A relativistic kinetic energy with a quadratic-plus-quartic potential in two dimensions

(a) A particle in two dimensions has H = √(p² + M²) + V with M = 0 and V = 4r⁴ + 9r² (ħ = c = 1). Enclose its lowest energy E₀.
(b) As in (a), with M = 1/2.

Bounds are rounded outwards (lower ones down, upper ones up). Gaps and percentages come from the rounded numbers as printed.

(a) As e^(−t|p|) preserves positivity, Barta's |p| ≥ (|p|φ)/φ holds for φ > 0. On the Poisson kernel b(b² + r²)^(−3/2), and on its integral over b, |p| acts as −∂/∂b.

φ = (1/16 + r²)^(−1/2) gives |p| ≥ (1/4)/(1/16 + r²). With U = V + (1/4)/(1/16 + r²),
  (16r² + 1)(U − 39/16) = 64r⁶ + 148r⁴ − 30r² + 25/16 = 144(r² − 5/48)² + 64r⁶ + 4r⁴ ≥ 0
so E₀ ≥ 39/16 > 2.437.

φ = (1/4 + r²)^(−3/2) gives |p| ≥ (1 − 2r²)/(1/4 + r²). With U = V + (1 − 2r²)/(1/4 + r²),
  (4r² + 1)(U − 19/6) = 16r⁶ + 40r⁴ − 35r²/3 + 5/6 = 16r²(r² − 1/8)² + 44(r² − 13/96)² + 61/2304 ≥ 0
so E₀ ≥ 19/6 > 3.166.

Upper bound. The state ψ = e^(−a²r²/2) has ⟨H⟩ = √π·a/2 + 8/a⁴ + 9/a². That is least near a = 2.91, and a = 3 gives E₀ ≤ 3√π/2 + 8/81 + 1 = 89/81 + 3√π/2 < 3.758.

So 3.166 ≤ E₀ ≤ 3.758, a gap of 16% of the height above M + min V (3.75). Numerically (uncertified) E₀ ≈ 3.7475. On the same scale the lower bounds 2.437 and 3.166 miss it by 35% and 16%, and the upper by 0.28%.

(b) By Cauchy–Schwarz, √(p² + M²) ≥ k|p| + M√(1 − k²) for 0 ≤ k ≤ 1.

φ = (1/16 + r²)^(−1/2) gives |p| ≥ (1/4)/(1/16 + r²). With k = 24/25 and U = V + (24/25)((1/4)/(1/16 + r²)),
  (16r² + 1)(U − 12/5) = 64r⁶ + 148r⁴ − 147r²/5 + 36/25 = 64r²(r² − 1/8)² + 164(r² − 19/205)² + 32/1025 ≥ 0
so E₀ ≥ 12/5 + 7/50 = 127/50 = 2.54.

φ = (1/4 + r²)^(−3/2) gives |p| ≥ (1 − 2r²)/(1/4 + r²). With k = 24/25 and U = V + (24/25)((1 − 2r²)/(1/4 + r²)),
  (4r² + 1)(U − 77/25) = 16r⁶ + 40r⁴ − 11r² + 19/25 = (3025/76)(r² − 38/275)² + 16r⁶ + 15r⁴/76 ≥ 0
so E₀ ≥ 77/25 + 7/50 = 161/50 = 3.22.

Upper bound. The state ψ = e^(−a²r²/2) has ⟨H⟩ ≤ √(a² + 1/4) + 8/a⁴ + 9/a², by concavity of the root. That is least near a = 2.82, and a = 3 gives E₀ ≤ √37/2 + 8/81 + 1 = 89/81 + √37/2 < 4.15.

So 3.22 ≤ E₀ ≤ 4.15, a gap of 28% of the height above M + min V (3.32). Numerically (uncertified) E₀ ≈ 3.816. On the same scale the lower bounds 2.54 and 3.22 miss it by 38% and 18%, and the upper by 10%.